Freezing one spin at a time: a lower bound for a sawtooth ring of 3 triangles in the attractive Hubbard model

The six sites have one orbital each, and the nine bonds are 1–2–3, 1–3, 1–4, 1–5, 2–4, 2–6, 3–5 and 3–6. The Hamiltonian is H = −t Σ hᵢⱼ + U Σ nᵢ↑nᵢ↓, where hᵢⱼ = Σσ (c†ᵢσ cⱼσ + h.c.) hops along a bond. Here t = 1 and U = −2, so energies are in units of t.

We bound E₀, the lowest energy of this finite lattice model with six electrons, from below using only 6×6 matrices.

Bounds are rounded outwards (lower ones down, upper ones up, after a tiny safety margin that can shift even round values), unless marked “about”. Gaps and percentages come from the printed numbers.

The one-electron levels are −3.236, −0.618 (twice), 1.236 and 1.618 (twice), so six free electrons close a shell below a gap of 1.854. Minimizing the one-body part and the interaction separately gives about −14.94. From above, the best determinant found gives −12.0906 and a Lanczos vector of spin 0 over 400 determinants gives E₀ ≤ −12.3974, a correlation energy of 0.3068.

Every multiplet has a state with three electrons of each spin. Write H = H↑ + H↓, where H↑ has the up spins' one-body terms and half of the interaction. The down electrons don't move in H↑ (a Falicov–Kimball model), so its minimum is found by freezing them on three sites, lowering those by 1, and filling the lowest three levels. H↓ has the same minimum. There are 20 patterns, in 6 symmetry classes, and all were bounded in interval arithmetic in <0.01 s. A bond is cut if just one of its ends holds a frozen electron.

frozen on | equivalent patterns | bonds cut | moving electrons there | energy ≥
{4, 5, 6} | 1 | 6 | 2.09 | −6.3900
{2, 4, 5} | 6 | 6 | 1.96 | −6.2344
{1, 4, 5} | 3 | 4 | 1.78 | −6.1591
{1, 3, 4} | 6 | 6 | 1.77 | −6.0697
{1, 2, 4} | 3 | 4 | 1.78 | −6.0632
{1, 2, 3} | 1 | 6 | 1.80 | −6.0001

With {4, 5, 6} frozen, the filled levels are −3.562 and −1.414 (twice), and the next is 0.562. No pattern cuts more than its six bonds. Before rounding, the filled levels add up to the table's first energy, so E₀ ≥ 2×(−6.3900) = −12.7800. That closes 85% of the distance from −14.94 to the upper bound and leaves 125% of the correlation energy.

Nothing yet makes the frozen and the moving electrons share one density, as the two spins do at Sᶻ = 0 in any multiplet. Adding Σ wᵢ(nᵢ↑ − nᵢ↓) to H↑ and subtracting it from H↓ leaves H unchanged, and keeps the halves mirror images. A moving electron now pays wᵢ and a frozen one −wᵢ. The table gives mean densities per spin and site for the pattern above, each rounded on its own, and tuned values of w, with w₁ = 0.

equivalent sites | frozen | moving | trial state | w
1, 2, 3 | 0 | 0.30 | 0.38 | 0
4, 5, 6 | 1 | 0.70 | 0.62 | −0.18

lowest patterns now | bonds cut | filled levels' sum ≥ | Σw over the pattern | energy ≥
{4, 5, 6} | 6 | −6.7701 | −0.54 | −6.2301
{1, 2, 3} | 6 | −6.2252 | 0 | −6.2252
{2, 4, 5} | 6 | −6.5723 | −0.36 | −6.2123
{1, 3, 4} | 6 | −6.3572 | −0.18 | −6.1772
{1, 2, 4} | 4 | −6.3470 | −0.18 | −6.1670
{1, 4, 5} | 4 | −6.4954 | −0.36 | −6.1354

So E₀ ≥ 2×(−6.2301) = −12.4602, and the gap shrinks by 84%, to 20% of the correlation energy. For other U and electron numbers N the same steps give:

U | N | a lowest pattern at w = 0 | bonds cut | E₀ ≥ | with tuned w | E₀ ≤ (determinant)
−4 | 6 | {4, 5, 6} | 6 | −17.212 | −16.733 | −15.749
0.5 | 6 | {1, 2, 3} | 6 | −8.334 | −8.224 | −8.179
2 | 6 | {1, 2, 3} | 6 | −6.780 | −6.366 | −5.902
4 | 6 | {1, 2, 3} | 6 | −5.212 | −4.687 | −3.213
8 | 6 | {1, 2, 3} | 6 | −3.243 | −2.863 | −1.538
16 | 6 | {1, 2, 3} | 6 | −1.651 | −1.507 | −0.755
−2 | 2 | {1} | 4 | −7.058 | −6.974 | −6.880
−2 | 4 | {3, 4} | 6 | −10.001 | −10.001 | −9.407
−2 | 8 | {1, 4, 5, 6} | 6 | −12.829 | −12.613 | −12.243
−2 | 10 | {1, 2, 4, 5, 6} | 4 | −12.446 | −12.331 | −12.071